An expectation value from energy bounds for a Coulomb-plus-cubic potential in three dimensions

(a) A particle in three dimensions has H = −∇² + V with V = r³/2 − 6/r (ħ²/2m = 1). E₀ is its lowest energy. Enclose ⟨r⟩₀, the average in the eigenstate of energy E₀.
(b) As in (a), with V = 9r³ − 6/r.

Bounds are rounded outwards (lower ones down, upper ones up). Gaps and percentages come from the rounded numbers as printed.

(a) The ground state has no node, so work among radial states. Here ∇²ψ = ψ″ + 2ψ′/r, with weight r².

If H + λO ≥ e, then E₀ + λ⟨O⟩₀ ≥ e. With an upper bound on E₀, each sign of λ bounds ⟨O⟩₀ from one side. Here O = r. Take ψ = (1 + 7r/12)φ with φ = e^(−7r/2), so that ψ′/φ = −49r/24 − 35/12. Averaging over the normalized φ², ⟨rⁿ⁺¹⟩/⟨rⁿ⟩ = (n + 3)/7, so ⟨1/r⟩ = 7/2, ⟨r⟩ = 3/7, ⟨r²⟩ = 12/49, ⟨r³⟩ = 60/343, ⟨r⁴⟩ = 360/2401 and ⟨r⁵⟩ = 360/2401. Then
  norm = ⟨49r²/144 + 7r/6 + 1⟩ = 1/12 + 1/2 + 1 = 19/12
  kinetic = ⟨2401r²/576 + 1715r/144 + 1225/144⟩ = 49/48 + 245/48 + 1225/144 = 2107/144
  potential = ⟨49r⁵/288 + 7r⁴/12 + r³/2 − 49r/24 − 7 − 6/r⟩ = 5/196 + 30/343 + 30/343 − 7/8 − 7 − 21 = −78683/2744
and E₀ ≤ (2107/144 − 78683/2744)/(19/12) < −8.869. That decimal is used below.

For real W(r), integrating ‖ψ′ + Wψ‖² by parts gives H = A†A + U, with A = d/dr + W and U = V + div W − W², where div W = W′ + 2W/r (it is enough to treat ψ that vanish near r = 0). As A†A ≥ 0, H ≥ inf U, and a number lies under U if the difference can be written with no negative term.

With λ = 5, V becomes r³/2 + 5r − 6/r. For W = 10/3,
  div W = 20/(3r) and W² = 100/9
  U = r³/2 + 5r − 100/9 + 2/(3r)
  r(U + 68/9) = r⁴/2 + 5r² − 32r/9 + 2/3 = (128/27)(r − 3/8)² + r⁴/2 + 7r²/27 ≥ 0
so H + 5O ≥ −68/9 > −7.556. Hence ⟨O⟩₀ ≥ (−68/9 + 8.869)/5 = 11821/45000 > 0.262.

With λ = −2, V becomes r³/2 − 2r − 6/r. For W = 3 − r/4,
  div W = 6/r − 3/4 and W² = r²/16 − 3r/2 + 9
  U = r³/2 − r²/16 − r/2 − 39/4
  U + 299/30 = r³/2 − r²/16 − r/2 + 13/60 = (r − 2/3)²(r/2 + 13/96) + (15/32)(r − 26/45)² ≥ 0
so H − 2O ≥ −299/30 > −9.967. Hence ⟨O⟩₀ ≤ (−299/30 + 8.869)/(−2) = 3293/6000 < 0.549.

So 0.262 ≤ ⟨r⟩₀ ≤ 0.549, a gap of 105% of the observable's standard deviation (0.273). Numerically (uncertified) ⟨r⟩₀ ≈ 0.4851. On the same scale the lower bound misses it by 82%, and the upper by 23%.

(b) Take ψ = (1 + 8r/3)φ with φ = e^(−5r), so that ψ′/φ = −40r/3 − 7/3. Averaging over the normalized φ², ⟨rⁿ⁺¹⟩/⟨rⁿ⟩ = (n + 3)/10, so ⟨1/r⟩ = 5, ⟨r⟩ = 3/10, ⟨r²⟩ = 3/25, ⟨r³⟩ = 3/50, ⟨r⁴⟩ = 9/250 and ⟨r⁵⟩ = 63/2500. Then
  norm = ⟨64r²/9 + 16r/3 + 1⟩ = 64/75 + 8/5 + 1 = 259/75
  kinetic = ⟨1600r²/9 + 560r/9 + 49/9⟩ = 64/3 + 56/3 + 49/9 = 409/9
  potential = ⟨64r⁵ + 48r⁴ + 9r³ − 128r/3 − 32 − 6/r⟩ = 1008/625 + 216/125 + 27/50 − 64/5 − 32 − 30 = −88649/1250
and E₀ ≤ (409/9 − 88649/1250)/(259/75) < −7.376. That decimal is used below.

With λ = 21, V becomes 9r³ + 21r − 6/r. For W = 3r + 301/100,
  div W = 9 + 301/(50r) and W² = 9r² + 903r/50 + 90601/10000
  U = 9r³ − 9r² + 147r/50 − 601/10000 + 1/(50r)
  r(U − 562/1875) = 9r⁴ − 9r³ + 147r²/50 − 2159r/6000 + 1/50 = 9(r² − r/2 + 1/30)² + (9/100)(r − 1/3)² + r/6000 ≥ 0
so H + 21O ≥ 562/1875 > 0.299. Hence ⟨O⟩₀ ≥ (562/1875 + 7.376)/21 = 2056/5625 > 0.365.

With λ = −9, V becomes 9r³ − 9r − 6/r. For W = 3r/8 + 21/8 + 1/(16r),
  div W = 9/8 + 21/(4r) + 1/(16r²) and W² = 9r²/64 + 63r/32 + 111/16 + 21/(64r) + 1/(256r²)
  U = 9r³ − 9r²/64 − 351r/32 − 93/16 − 69/(64r) + 15/(256r²)
  r²(U + 195/16) = 9r⁵ − 9r⁴/64 − 351r³/32 + 51r²/8 − 69r/64 + 15/256 = (r − 1/8)²[(r − 7/12)²(9r + 543/224) + (4563/448)(r − 497/936)²] + 93r/8192 + 219/262144 ≥ 0
so H − 9O ≥ −195/16 > −12.188. Hence ⟨O⟩₀ ≤ (−195/16 + 7.376)/(−9) = 9623/18000 < 0.535.

So 0.365 ≤ ⟨r⟩₀ ≤ 0.535, a gap of 81% of the observable's standard deviation (0.210). Numerically (uncertified) ⟨r⟩₀ ≈ 0.4100. On the same scale the lower bound misses it by 21%, and the upper by 60%.